From density inequalities to an energy bound: Hg⁺

The mercury ion Hg⁺ has 79 electrons and a fixed nucleus, with H = Σᵢ(−½∇ᵢ² − 80/rᵢ) + W (continuum, nonrelativistic, atomic units), where W sums 1/rᵢⱼ over 3081 pairs. A state with density ρ has kinetic energy T ≥ K∫ρ^(5/3) with K = 2.235 (Lieb–Thirring, with Frank, Hundertmark, Jex and Nam's constant), and ⟨W⟩ ≥ D(ρ) − C∫ρ^(4/3) with C = 1.68 (Lieb–Oxford), where D is the Hartree energy. Use them to bound Hg⁺'s lowest energy E.

Bounds are rounded outwards (lower ones down, upper ones up). Gaps and percentages come from the printed numbers.

The Hartree–Fock determinant [Xe] 4f¹⁴ 5d¹⁰ 6s ²S gives E ≤ −18408. It has T = 18409 against K∫ρ^(5/3) = 13669, and a repulsion 345 below its Hartree energy against the allowance C∫ρ^(4/3) = 755 (ρ spherically averaged). So Lieb–Thirring gives away 4740, or 26% of T, and Lieb–Oxford 410.

Without W, Lieb–Thirring gives E ≥ −1.471 × 80² × 79^(1/3) ≥ −40396, where the exact shells give −80²(2/2 + 8/8 + 18/18 + 32/32 + 19/50) ≥ −28032. To keep W, use D(ρ) ≥ ∫Vρ − D(σ), which drops D(ρ − σ) ≥ 0. Here σ is a sum of Gaussians of charges q and radii a, with the potential V = Σq erf(r/a)/r. Then E ≥ 79μ − D(σ) + ∫min[Kρ^(5/3) − Cρ^(4/3) − (80/r − V + μ)ρ], minimized over ρ at each point. With (q, a) = (2.3, 0.012), (12.2, 0.057), (31, 0.19), (31.8, 0.6) and μ = −1.6, E ≥ −28226. That is still 194 below the bare shells.

Instead, apply Lieb–Thirring only to a share ε of T, just to tame the concave term, and keep the rest exact. As f(ρ) = εKρ^(5/3) − Cρ^(4/3) ≥ −C²ρ/(4εK), that costs about εT + 79C²/(4εK) = 18409ε + 24.9/ε, which suggests ε ≈ 0.037. The full bound is best at ε = 0.036, which leaves 79 electrons in h = −0.482∇² − 80/r + V − C²/(0.144K), a shift of about 8.77. Then (q, a) = (1.3, 0.011), (5.4, 0.043), (15.7, 0.12), (34.7, 0.35), (21.3, 1.1) gives D(σ) ≤ 7424.55 (the unrounded sum of self-energies near 61.3, 271, 819, 1372, 165 and cross terms near 178, 191, 145, 28.4, 750, 600, 118, 1661, 341, 722) and, per electron, the lower bounds 1s² −2838.20, 2s² −478.20, 2p⁶ −459.15, 3s² −118.03, 3p⁶ −109.26, 3d¹⁰ −93.06, 4s² −31.57, 4p⁶ −27.86, 4d¹⁰ −21.09, 5s² −12.12, 4f¹⁴ −12.10, 5p⁶ −10.94, 5d¹⁰ −9.16, 6s −9.13, so E ≥ −12011.13 − 7424.55 ≥ −19436.

A better line under f is a tangent to its convex envelope g, taken at the local value of σ: f(ρ) ≥ g(σ) + g′(σ)(ρ − σ). For ε = 0.053, g = f above ρ = (C/(2εK))³ = 357, where the determinant has about 21 electrons. Now h = −0.4735∇² − 80/r + V + g′(σ), with (q, a) = (0.17, 0.0056), (1.2, 0.013), (5.3, 0.045), (15.7, 0.12), (35.2, 0.35), (20.8, 1.1). The tables give its terms at a few radii (adding V's parts as rounded), and then its filled levels beside the unscreened ones.

r | σ | V | g′(σ)
0.01 | 73200 | 17 + 87 + 131 + 147 + 113 + 21 = 516 | 252
0.03 | 8860 | 6 + 40 + 116 + 145 + 113 + 21 = 441 | 38.2
0.1 | 1030 | 2 + 12 + 53 + 120 + 110 + 21 = 318 | −2.49
0.3 | 76.5 | 0.6 + 4.0 + 17.7 + 52.3 + 90.9 + 20.8 = 186.3 | −5.96
1 | 1.27 | 0.2 + 1.2 + 5.3 + 15.7 + 35.2 + 16.7 = 74.3 | −5.96
3 | 0.00165 | 0.06 + 0.40 + 1.77 + 5.23 + 11.73 + 6.93 = 26.12 | −5.96

subshell | electrons | −80²/(1.894n²) | determinant's orbital energy | level ≥
1s | 2 | −3379 | −2779 | −2721.57
2s | 2 | −845 | −471 | −464.29
2p | 6 | −845 | −452 | −448.18
3s | 2 | −375 | −113 | −114.17
3p | 6 | −375 | −105 | −106.39
3d | 10 | −375 | −88.4 | −91.63
4s | 2 | −211 | −25.9 | −28.55
4p | 6 | −211 | −22.0 | −25.08
4d | 10 | −211 | −14.9 | −18.59
4f | 14 | −211 | −5.30 | −9.73
5s | 2 | −135 | −4.47 | −9.30
5p | 6 | −135 | −3.14 | −8.17
5d | 10 | −135 | −1.01 | −6.41
6s | 1 | −93.9 | −0.535 | −6.33

With D(σ) ≤ 7437.88 (the unrounded sum of self-energies near 2.06, 44.2, 249, 819, 1412, 157 and cross terms near 16.3, 22.4, 25.1, 19.3, 3.63, 153, 176, 136, 25.6, 733, 597, 113, 1685, 333, 716) and ∫[σg′(σ) − g(σ)] ≤ 280.55, E ≥ −11511.53 − 7437.88 − 280.55 ≥ −19230. Other shares, with σ refitted, give:

ε | constant shift: E ≥ | tangent: E ≥ | gain
0.01 | −20745 | −20742 | 3
0.03 | −19458 | −19360 | 98
0.1 | −20325 | −19367 | 958
0.2 | −22710 | −19871 | 2839

Evaluating each step in the determinant splits the gap (uncertified):

step | constant, ε = 0.036 | tangent, ε = 0.053
Lieb–Oxford | 410 | 410
Lieb–Thirring on εT | 171 | 251
replacing f by a line | 430 | 149
D(ρ − σ) | 2 | 1
the rest (orbital relaxation, mesh and rounding) | 15 | 11

The pointwise, constant and tangent bounds miss the determinant by 53%, 5.6% and 4.5% of its energy. In the last, Lieb–Oxford causes 50% of the gap. The bound −19230 closes 91% of the bare shells' gap. Onsager's smearing, which needs no share of T, gives the best bound, E ≥ −18742. The pointwise, constant and tangent bounds took 0.5, 2 and 7 seconds, but the constant one started from the σ of Onsager's bound, which took 6.